Six protons in the 0h11/2 shell with pairing and a hexadecapole force: bounds on the lowest I = 2 level

Six protons occupy one j = 11/2 orbit, a finite basis of 12 states, as in the simplest model of ¹⁵²Yb on a ¹⁴⁶Gd core. In MeV,
H = −1.5 n₀ − 0.27 n₂ + 0.43 n₄ + 0.09 n₆ − 0.4 n₈ + 0.48 n₁₀,
where n_J counts the pairs of angular momentum J = 0, 2, …, 10. The pair energies are those of a hexadecapole–hexadecapole attraction, rounded, with a further 0.5 MeV of attraction for J = 0. Bound E, the lowest of the four levels with total spin I = 2.

Bounds are rounded outwards (lower ones down, upper ones up), and the certificate's collected terms down. Gaps and percentages come from the printed numbers.

⟨H⟩ depends only on the mean n_J ≥ 0, so minimizing it under any conditions that every state obeys bounds E from below. There are 6·5/2 = 15 pairs, so E ≥ 15·(−1.5) = −22.5. Written as a sum over pairs, I² fixes X = 6 n₂ + 20 n₄ + 42 n₆ + 72 n₈ + 110 n₁₀ at I(I + 1) + 6·4·j(j + 1) = 6 + 858 = 864. These sum rules give −9.300, at n₀ = 3 and n₈ = 12.

The square of the rank-k multipole operator (k = 2, …, 11) can't be negative. Recoupled into pairs, it is G_k = 6 + 2 Σ R_k(J) n_J ≥ 0, with R_k(J) = −12{11/2 11/2 J; 11/2 11/2 k} (a 6j symbol). With v particles unpaired (the seniority), the quasi-spin Casimir gives n₀ = (6 − v)(8 − v)/24. The levels divide into 1 with v = 2, 2 with v = 4 and 1 with v = 6, so n₀ ≤ 1.

Of these 11 inequalities the minimum violates six. Each step imposes the violated one that raises the bound most. Only the closest runners-up are named, and bounds come from the unrounded minima.
1. G₇ = 6 − (461890 n₀ − 204782 n₂ + 127585 n₄ − 114855 n₆ + 182055 n₈ + 27775 n₁₀)/230945 is −9.46 there. Imposing G₇ ≥ 0 gives E ≥ −5.375, at n₂ ≈ 3.394, n₈ ≈ 11.396 and n₁₀ ≈ 0.2099. In its place, n₀ ≤ 1 would give −6.817, G₉ (which was −2.0) would give −8.444 and G₃ (which was −1.2) would give −8.681.
2. G₈ = 6 + (4862 n₀ − 2482 n₂ + 1921 n₄ − 1335 n₆ − 1173 n₈ − 77 n₁₀)/2431 is −2.97 there. Imposing G₈ ≥ 0 gives E ≥ −4.897, at n₀ ≈ 0.8915, n₂ ≈ 3.377, n₈ ≈ 8.862 and n₁₀ ≈ 1.869. In its place, G₆ (which was −2.1) would give −5.077 and G₂ (which was −0.53) would give −5.314.
3. G₃ = 6 − (6006 n₀ + 3198 n₂ − 1058 n₄ − 2730 n₆ + 294 n₈ + 2574 n₁₀)/3003 is −1.85 there. Imposing G₃ ≥ 0 gives E ≥ −4.802, at n₀ ≈ 0.855, n₂ ≈ 2.79, n₆ ≈ 0.924, n₈ ≈ 8.93 and n₁₀ ≈ 1.50.
Now all 11 hold. For a certificate, subtract the conditions with rounded multipliers, collect terms, and give all 15 pairs the lowest coefficient:
H ≥ H − 0.6081 G₇ − 0.2117 G₈ − 0.05143 G₃ − 0.01098 (X − 864)
≥ 4.25934 − 0.60434 n₀ − 0.60418 n₂ + 0.36093 n₄ − 0.60409 n₆ − 0.60401 n₈ − 0.60388 n₁₀
≥ 4.25934 − 15·0.60434 ≥ −4.806. The unrounded certificate, which isn't printed, proves the stronger −4.802.
Leaving out one group at a time, the linear program falls to −6.507 without the odd-rank G_k and to −5.375 without the even-rank G_k, and can spare seniority.

Trial states in this sector bound E from above. The one of seniority 2, with n_J ≈ 1.00, 1.86, 2.27, 2.52, 2.81, 4.54, gives E ≤ 0.252. One of greatest G₂, with n_J ≈ 0.97, 1.75, 2.56, 2.50, 2.54, 4.67, gives E ≤ 0.631. The best I = 2 vector in 55 determinants (30 ms), with n_J ≈ 0.66, 1.72, 1.86, 2.98, 4.34, 3.44, gives E ≤ −0.464. The best vector's excess of 4.342 MeV over −4.806 comes from the certificate's terms (multiplier times value in the unrounded state), led by 0.96527·1.86 for n₄ (41%), 0.6081·2.83 for G₇ (40%), 0.2117·3.19 for G₈ (16%) and 0.05143·2.84 for G₃ (3%).

For O of the form a†a†a† (T1) or a†a†a (T2), the three-body terms of O†O + OO† ≥ 0 cancel, which leaves 28 matrix conditions on the n_J, of size ≤ 6. Step 3 violates 22, above all T2 at rank 9/2. That one implies 84 n₀ − 66 n₂ + 117 n₄ + 108 n₆ − 32 n₈ − 20 n₁₀ ≥ 0, where step 3 has −328, and this cut alone gives −4.488. With all 28, a minimum (uncertified) has n_J ≈ 1.00, 1.72, 0.56, 2.59, 7.11, 2.01.
conditions | E ≥ | gap | time
sum rules | −9.300 | 518% | <1 ms
linear program | −4.802 | 254% | 1 ms
+ T1 | −3.432 | 174% | 20 ms
+ T2 | −3.369 | 170% | 50 ms
Gaps to the upper bound are shares of the 1.707 MeV of binding below 1.243, the mean energy of all states. So −3.369 ≤ E ≤ −0.464 MeV, with the lower bound from the T2 row, whose own certificate isn't printed.

Nearby spins have these numbers of levels, two lower bounds and upper bound.
I | levels | linear program | + T1, T2 | E ≤
0 | 3 | −4.868 | −3.535 | −3.522
2 | 4 | −4.802 | −3.369 | −0.464
3 | 3 | −3.737 | −2.017 | −0.024
4 | 6 | −4.648 | −3.177 | −2.082
5 | 3 | −3.647 | −1.864 | −0.295
6 | 7 | −4.407 | −2.856 | −1.204
7 | 4 | −3.517 | −1.634 | 0.344
8 | 6 | −4.077 | −2.369 | −0.385
The ground state lies at or below −3.522. Run on all 17 possible spins, listed or not, the linear program leaves I = 0, 2, 3, 4, 5, 6, 8 or 10 for it, the least bound among the rest being −3.517 at I = 7. Adding T1 and T2 proves that I = 0, the least bound among the rest being −3.369 at I = 2.